Spectral gap of wires joined as a wheel with six spokes

The wires are AF, AG, BG, CD, DE of length 1; AB, BC, EF of length 2; AC, AD, AE, FG of length 3. The Hamiltonian is −d²/dx², with ψ continuous and outgoing slopes that add up to zero at each vertex, so λ₁ = 0. Bound the gap λ₂. Then enclose the next levels.

Bounds are rounded outwards (lower ones down, upper ones up). Percentages and ratios come from the printed bounds.

No single cut disconnects the graph, so rearrangement compares it with a ring of the same length 23: λ₂ ≥ 4π²/529 ≥ 0.0746.

From above, take ψ linear on each wire, with A = −2, B = −6, C = 4, D = 8, E = 8, F = −2, G = −7.

wire | ℓ | ∫ψ′² | ∫ψ | ∫ψ²
AB | 2 | 8 | −8 | 104/3
AC | 3 | 12 | 3 | 12
AD | 3 | 100/3 | 9 | 52
AE | 3 | 100/3 | 9 | 52
AF | 1 | 0 | −2 | 4
AG | 1 | 25 | −9/2 | 67/3
BC | 2 | 50 | −2 | 56/3
BG | 1 | 1 | −13/2 | 127/3
CD | 1 | 16 | 6 | 112/3
DE | 1 | 0 | 8 | 64
EF | 2 | 50 | 6 | 104/3
FG | 3 | 25/3 | −27/2 | 67
all | 23 | 237 | 9/2 | 441

With its mean removed, λ₂ ≤ 237/(441 − (9/2)²/23) = 7268/13497 ≤ 0.5385.

On all such functions, ∫ψ′² − 0.51∫ψ² has the diagonal (1.29, 1.15, 0.8133, 1.483, 0.8133, 0.8133, 1.483) and the off-diagonals −1.085 for ℓ = 1, −0.67 for ℓ = 2 and −0.5883 for ℓ = 3. Of its pivots 1.29, 0.802, −0.642, 5.74, 1.06, 0.527, 0.225, one is negative, so these functions' gap exceeds 0.51. The rest of a general ψ vanishes at the vertices, adds its energy without a cross term, and costs at least π²/9. By Cauchy–Schwarz, 1/λ₂ ≤ 1/0.51 + 9/π², so λ₂ ≥ 0.3481. Dividing the wires into equal elements, the same two arguments give:

length | nodes | lower | upper | width/upper | time
1 | 18 | 0.438 | 0.459 | 4.6% | 1 ms
1/2 | 41 | 0.4413 | 0.4464 | 1.1% | 2 ms
1/4 | 87 | 0.4420 | 0.4433 | 0.29% | 5 ms
1/8 | 179 | 0.44221 | 0.44253 | 0.072% | 20 ms

On a wire of length ℓ, a solution of energy k² is fixed by its end values, which allows an exact count. The number of levels below k² is Σ⌊kℓ/π⌋ plus the number of negative Gaussian pivots of the vertex matrix with diagonal Σ cot kℓ and off-diagonals −1/sin kℓ.

Here every kℓ is below π, so only the pivots count.

k | pivots, A to G | count
0.66503 | 1.44, 1.03, −2.96, 5.64, 1.29, 0.457, 2.4×10⁻⁵ | 1
0.66504 | 1.44, 1.03, −2.96, 5.64, 1.29, 0.457, −0.00025 | 2

The count alone gives 0.442264 ≤ λ₂ ≤ 0.442279, and its lower bound is 5.9 times the first one.

The same count encloses the next levels, here beside Friedlander's lower bound (nπ/46)² and the levels ((n − 1)π/23)² of an interval, which are no bound in general.

n | Friedlander | interval | lower | upper
3 | 0.0419 | 0.0746 | 0.4747 | 0.4748
4 | 0.0746 | 0.168 | 0.8435 | 0.8436
5 | 0.116 | 0.299 | 0.8628 | 0.8629
6 | 0.167 | 0.466 | 0.9337 | 0.9339
7 | 0.228 | 0.672 | 1.360 | 1.361
8 | 0.298 | 0.914 | 1.898 | 1.899
9 | 0.377 | 1.19 | 2.467 | 2.468
10 | 0.466 | 1.51 | 2.673 | 2.675
11 | 0.564 | 1.87 | 3.322 | 3.323
12 | 0.671 | 2.26 | 3.432 | 3.433